A particle in a polyiamond of 26 triangles

·· ▲A ·· ▲B ·· ▲C ▼D ▲E
▲F ▼G ▲H ▼I ▲J ▼K ▲L ▼M
▼N ▲O ▼P ▲Q ▼R ▲S ▼T ··
·· ▼U ▲V ▼W ▲X ▼Y ▲Z ··

These equilateral triangles of side 1 are joined along their common edges. Bound the lowest eigenvalue λ₁ of the continuum −∇² with hard walls. How much must be known about the higher levels?

Bounds are rounded outwards (lower ones down, upper ones up), and the tabulated levels μ are rounded down and Ritz values up. Gaps come from the printed bounds.

The area is 13√3/2, so Faber–Krahn gives λ₁ ≥ 1.613. Along the three lattice directions, chord lengths ℓ are at most (4, 4, 4) in J, Q, R and S; (4, 4, 3) in H, I, P, W, X and Y; (4, 3, 3) in O and V. Each chord costs at least π²/ℓ², |∇ψ|² is 2/3 of the three squared derivatives' sum, and no triangle, listed or not, has a smaller Σ1/ℓ² than the first, so λ₁ ≥ (2π²/3)(1/16 + 1/16 + 1/16) ≥ 1.233.

Crouzeix–Raviart functions are linear on each triangle and match only at edge midpoints. Their lowest level μ obeys μu = 16u − 4s, where s sums u over the other edges of an edge's two triangles. By Collatz–Wielandt, the largest s/u for any positive u on the 31 inner edges bounds μ from below:

edge | u | s | s/u ≤
AG | 25 | 29 + 60 = 89 | 3.560
BI | 44 | 75 + 80 = 155 | 3.523
CD | 13 | 38 + 7 = 45 | 3.462
CK | 38 | 13 + 73 + 49 = 135 | 3.553
DE | 7 | 13 + 10 = 23 | 3.286
EM | 10 | 7 + 27 = 34 | 3.400
FG | 29 | 25 + 18 + 60 = 103 | 3.552
FN | 18 | 29 + 35 = 64 | 3.556
GH | 60 | 25 + 29 + 75 + 83 = 212 | 3.534
HI | 75 | 44 + 60 + 83 + 80 = 267 | 3.560
HP | 83 | 60 + 75 + 69 + 91 = 295 | 3.555
IJ | 80 | 44 + 75 + 73 + 93 = 285 | 3.563
JK | 73 | 38 + 80 + 93 + 49 = 260 | 3.562
JR | 93 | 80 + 73 + 96 + 82 = 331 | 3.560
KL | 49 | 38 + 73 + 27 + 35 = 173 | 3.531
LM | 27 | 10 + 49 + 35 = 94 | 3.482
LT | 35 | 49 + 27 + 48 = 124 | 3.543
NO | 35 | 18 + 69 + 36 = 123 | 3.515
OP | 69 | 83 + 35 + 36 + 91 = 245 | 3.551
OU | 36 | 35 + 69 + 22 = 126 | 3.500
PQ | 91 | 83 + 69 + 96 + 76 = 324 | 3.561
QR | 96 | 93 + 91 + 76 + 82 = 342 | 3.563
QW | 76 | 91 + 96 + 40 + 43 = 270 | 3.553
RS | 82 | 93 + 96 + 48 + 54 = 291 | 3.549
ST | 48 | 35 + 82 + 54 = 171 | 3.563
SY | 54 | 82 + 48 + 35 + 25 = 190 | 3.519
UV | 22 | 36 + 40 = 76 | 3.455
VW | 40 | 76 + 22 + 43 = 141 | 3.525
WX | 43 | 76 + 40 + 35 = 151 | 3.512
XY | 35 | 54 + 43 + 25 = 122 | 3.486
YZ | 25 | 54 + 35 = 89 | 3.560

So μ ≥ 16 − 4×57/16 = 7/4, from IJ, QR and ST. Liu's bound 1/λ₁ ≤ 1/μ + (0.1893h)² allows for what such functions miss on triangles of side h. With h = 1 it gives λ₁ ≥ 1.646. From above, take a continuous piecewise linear ψ with these values on the lattice with h = 1/2, where dots lie on the wall:

         ·       ·       ·   ·   ·
       ·   ·   ·   ·   ·   2   2   ·
     ·   3   ·   5   ·   5   5   2   ·
   ·   5   9  12  12  11   9   4   ·
 ·   5  11  16  19  18  13   7   ·
   ·   7  15  19  20  16   9   ·
     ·   8  14  17  15  10   ·
       ·   6   9   9   7   3   ·
         ·   ·   ·   ·   ·   ·   ·

With Σψ² = 4515 and Σψψ′ = 11725 over neighbouring pairs, λ₁ ≤ 32(13545 − 11725)/(13545 + 11725) ≤ 2.305. On finer meshes, the same two methods give:

h | edges | μ | lower | upper | gap/upper | time
1/2 | 140 | 1.993 | 1.958 | 2.294 | 15% | 8 ms
1/4 | 592 | 2.0679 | 2.058 | 2.179 | 5.6% | 10 ms
1/8 | 2432 | 2.0969 | 2.094 | 2.140 | 2.1% | 30 ms
1/16 | 9856 | 2.108 | 2.107 | 2.126 | 0.89% | 0.3 s (also bounding λ₂ to λ₅)

The finest mesh also proves λ₂ ≥ ρ = 4.28. For a normalized trial state u of energy Λ < ρ and a field σ with div σ = −Λu, let η² = ∫|σ − ∇u|². Lehmann–Goerisch gives 1/λ₁ ≤ 1/Λ + ρη²/(Λ²(ρ − Λ)).

degree | triangles | η² | lower | upper Λ | gap/upper | time
2 | 104 | 0.03234 | 2.076 | 2.13972 | 3.0% | 10 ms
4 | 104 | 0.0084 | 2.105 | 2.1222 | 0.81% | 10 ms
2 | 180, graded | 0.00462 | 2.1118 | 2.1210 | 0.43% | 10 ms
4 | 256, graded | 3.93×10⁻⁵ | 2.116886 | 2.1169644 | 0.0037% | 30 ms

Keep degree 4 without grading, whose lowest Ritz values are 2.123, 4.302, 5.625 and 7.121. With n states, ρ must bound level n + 1 and exceed the n-th of these.

n | source of ρ | ρ | λ₁ ≥ | gap/2.123
1 | two equal discs (Krahn–Szegő) | 3.22 | 2.097 | 1.2%
1 | h = 1/2 | 3.97 | 2.104 | 0.89%
1 | h = 1/4 | 4.19 | 2.105 | 0.85%
1 | h = 1/16 | 4.28 | 2.105 | 0.85%
2 | h = 1/16 | 5.59 | 2.108 | 0.71%
4 | h = 1/16 | 8.62 | 2.110 | 0.61%